One electron on the bare nuclei of C₅H₆O (SMILES C=C=CC(C)=O)

The 12 nuclei of C₅H₆O are fixed by this idealized Z-matrix, in bohr and degrees:
C1
C2 C1 2.45
C3 C2 2.45 C1 180
C4 C3 2.8 C2 123
C5 C4 2.85 C3 119 C2 0
O6 C4 2.35 C3 119 C2 180
H7 C1 2.05 C2 121 C4 −90
H8 C1 2.05 C2 121 H7 180
H9 C3 2.05 C2 121 C4 180
H10 C5 2.05 C4 109 C3 180
H11 C5 2.05 C4 110 C3 −60
H12 C5 2.05 C4 110 C3 60
One nonrelativistic electron in ℝ³ has H = −½Δ − Σ Zᵢ/rᵢ in atomic units. We enclose the deepest levels of this ion, C₅H₆O⁴³⁺.

Bounds are rounded outwards (lower ones down, upper ones up). Percentages come from the printed numbers.

Near a nucleus Z, the other 11 attract by Φ + U₁ + U₂ + …, where the multipole Uₗ has the angular mean square (Mₗrˡ)²/(2l+1), so M₁ is the field. Its 1s level should be near e = −Z²/2 − Φ. Distances are shown rounded, but all sums use them unrounded.
C1: Φ = 6/2.45 + 6/4.9 + 6/6.84 + 6/7.04 + 8/9.04 + 2×1/2.05 + 1/6.21 + 1/9.09 + 2×1/6.59 ≈ 7.839, so e ≈ −25.839. The fields, 1.0 from C2, 0.25 from C3, 0.24 from H7, 0.24 from H8 and 7 more, combine to M₁ = 1.38; M₂ = 0.490 and M₃ = 0.244.
C2: Φ = 2×6/2.45 + 6/4.62 + 6/5.53 + 8/6.69 + 3×1/3.92 + 1/7.54 + 2×1/5.50 ≈ 9.740, so e ≈ −27.740. The fields, 1.0 from C1, 1.0 from C3, 0.28 from C4, 0.20 from C5 and 7 more, combine to M₁ = 0.633; M₂ = 0.905 and M₃ = 0.020.
C3: Φ = 6/4.9 + 6/2.45 + 6/2.8 + 6/4.87 + 8/4.44 + 2×1/6.21 + 1/2.05 + 1/6.56 + 2×1/5.39 ≈ 10.182, so e ≈ −28.182. The fields, 1.0 from C2, 0.77 from C4, 0.41 from O6, 0.25 from C5 and 7 more, combine to M₁ = 1.06; M₂ = 0.595 and M₃ = 0.269.
C4: Φ = 6/6.84 + 6/4.62 + 6/2.8 + 6/2.85 + 8/2.35 + 2×1/8.04 + 1/4.13 + 1/4.02 + 2×1/4.04 ≈ 11.064, so e ≈ −29.064. The fields, 1.4 from O6, 0.77 from C3, 0.74 from C5, 0.28 from C2 and 7 more, combine to M₁ = 0.290; M₂ = 0.714 and M₃ = 0.373.
C5: Φ = 6/7.04 + 6/5.53 + 6/4.87 + 6/2.85 + 8/4.55 + 2×1/8.03 + 1/6.68 + 3×1/2.05 ≈ 8.893, so e ≈ −26.893. The fields, 0.74 from C4, 0.39 from O6, 0.25 from C3, 0.24 from H10 and 7 more, combine to M₁ = 1.26; M₂ = 0.239 and M₃ = 0.201.
O6: Φ = 6/9.04 + 6/6.69 + 6/4.44 + 6/2.35 + 6/4.55 + 2×1/10.2 + 1/4.84 + 1/4.76 + 2×1/5.88 ≈ 7.735, so e ≈ −39.735. The fields, 1.1 from C4, 0.30 from C3, 0.29 from C5, 0.13 from C2 and 7 more, combine to M₁ = 1.89; M₂ = 0.567 and M₃ = 0.206.

Cutting space into disjoint balls and their exterior, with Neumann conditions, lowers every level. For a nucleus alone in a ball of radius d, the slopes of hydrogen's regular s and p solutions at Zd give floors, in units of Z²: O (d = 1.1) has its first two levels above −0.501×64 and −0.151×64; C (d = 0.9) has its first two levels above −0.504×36 and −0.183×36; H (d = 0.6) has no level under −2.557. In C4's ball the others attract by at most Σ Z/(distance − 0.9) ≈ 6/5.94 + 6/3.72 + 6/1.9 + 6/1.95 + 8/1.45 + 2×1/7.14 + 1/3.23 + 1/3.12 + 2×1/3.14, which rounds up to 16.0. The exterior's potential is harmonic, so it is lowest on some ball's surface. For each ball, here are that attraction, the floors under its first two levels, and the floor under the potential on its surface.
ball | others | first | second | surface
C1 | 10.8 | −29.0 | −17.4 | −17.5
C2 | 13.7 | −31.9 | −20.3 | −20.4
C3 | 14.2 | −32.4 | −20.8 | −20.9
C4 | 16.0 | −34.2 | −22.6 | −22.7
C5 | 12.2 | −30.4 | −18.8 | −18.9
O6 | 11.4 | −43.5 | −21.1 | −18.7
H9 (the worst H) | 12.4 | −15.0 | – | −14.1
So at most 6 levels lie under ρ = −22.7, set by C4's surface, and the ground energy is at least −43.5, against −968 for the united atom.

With that count, Temple's lower bound lies about σ²/(−22.7 − e) under the energy of a trial function with variance σ². A plain 1s has σ² ≈ M₁²/Z² + 9M₂²/2Z⁴ + 45M₃²/Z⁶. The factor 1 + Σ Uₗ(1/(lZ²) + r/((l+1)Z)), over l ≤ L, cancels those multipoles and gains about 9M₁²/4Z⁴ + 15M₂²/2Z⁶ + 525M₃²/8Z⁸.
C1: σ² ≈ 1.38²/36 + 0.490²/288 + 0.244²/1037 ≈ 0.054, and with every remainder bounded it is at most 0.055, costing 0.055/3.14 = 0.018. Polarizing gains 0.0033 + 3.9×10⁻⁵ + 2.3×10⁻⁶, and leaves σ² ≤ 0.0015, 0.00022, 0.00014 for L = 1, 2, 3.
C2: σ² ≈ 0.633²/36 + 0.905²/288 + 0.020²/1037 ≈ 0.014, and with every remainder bounded it is at most 0.015, costing 0.015/5.04 = 0.0030. Polarizing gains 0.00070 + 0.00013 + 1.6×10⁻⁸, and leaves σ² ≤ 0.0031, 3.6×10⁻⁵, 3.5×10⁻⁵ for L = 1, 2, 3.
C3: σ² ≈ 1.06²/36 + 0.595²/288 + 0.269²/1037 ≈ 0.033, and with every remainder bounded it is at most 0.033, costing 0.033/5.48 = 0.0060. Polarizing gains 0.0020 + 5.7×10⁻⁵ + 2.8×10⁻⁶, and leaves σ² ≤ 0.0015, 0.00015, 4.7×10⁻⁵ for L = 1, 2, 3.
C4: σ² ≈ 0.290²/36 + 0.714²/288 + 0.373²/1037 ≈ 0.0042, and with every remainder bounded it is at most 0.0044, costing 0.0044/6.36 = 0.00069. Polarizing gains 0.00015 + 8.2×10⁻⁵ + 5.4×10⁻⁶, and leaves σ² ≤ 0.0021, 0.00019, 2.0×10⁻⁵ for L = 1, 2, 3.
C5: σ² ≈ 1.26²/36 + 0.239²/288 + 0.201²/1037 ≈ 0.044, and with every remainder bounded it is at most 0.045, costing 0.045/4.19 = 0.011. Polarizing gains 0.0028 + 9.2×10⁻⁶ + 1.6×10⁻⁶, and leaves σ² ≤ 0.00049, 0.00014, 8.5×10⁻⁵ for L = 1, 2, 3.
O6: σ² ≈ 1.89²/64 + 0.567²/910 + 0.206²/5825 ≈ 0.056, and with every remainder bounded it is at most 0.057, costing 0.057/17.0 = 0.0034. Polarizing gains 0.0020 + 9.2×10⁻⁶ + 1.7×10⁻⁷, and leaves σ² ≤ 0.00053, 4.3×10⁻⁵, 3.2×10⁻⁵ for L = 1, 2, 3.

Lehmann's method treats the 6 functions together: if (H−λ)(H−ρ) is negative on the span of m of them, m levels lie between λ and ρ. Terms between sites are bounded by Cauchy–Schwarz. This and Ritz's upper bounds take 0.9 s of interval arithmetic. The table has each level's enclosure without polarization, its widths before rounding as L grows, and the best enclosure.
level | near | L=0 | widths at L=1, 2, 3 | best | width/Φ
1 | O6 | [−39.7382, −39.7347] | 3×10⁻⁵, 2×10⁻⁶, 2×10⁻⁶ | [−39.736785, −39.736783] | 3×10⁻⁵%
2 | C4 | [−29.06472, −29.06403] | 0.0003, 3×10⁻⁵, 4×10⁻⁶ | [−29.064273, −29.064267] | 5×10⁻⁵%
3 | C3 | [−28.1885, −28.1824] | 0.0003, 3×10⁻⁵, 1×10⁻⁵ | [−28.18450, −28.18448] | 0.0002%
4 | C2 | [−27.7428, −27.7398] | 0.0006, 1×10⁻⁵, 1×10⁻⁵ | [−27.74073, −27.74071] | 0.0002%
5 | C5 | [−26.904, −26.893] | 0.0001, 3×10⁻⁵, 2×10⁻⁵ | [−26.89601, −26.89598] | 0.0003%
6 | C1 | [−25.857, −25.838] | 0.0004, 7×10⁻⁵, 4×10⁻⁵ | [−25.84207, −25.84202] | 0.0006%

The C levels spread over at least 3.22, from C4 up to C1. To more digits C1's e is in [−25.8386498, −25.8386497], so level 6 lies between 0.00337 and 0.00343 below it. The balls' −43.5 was 9.5% too low.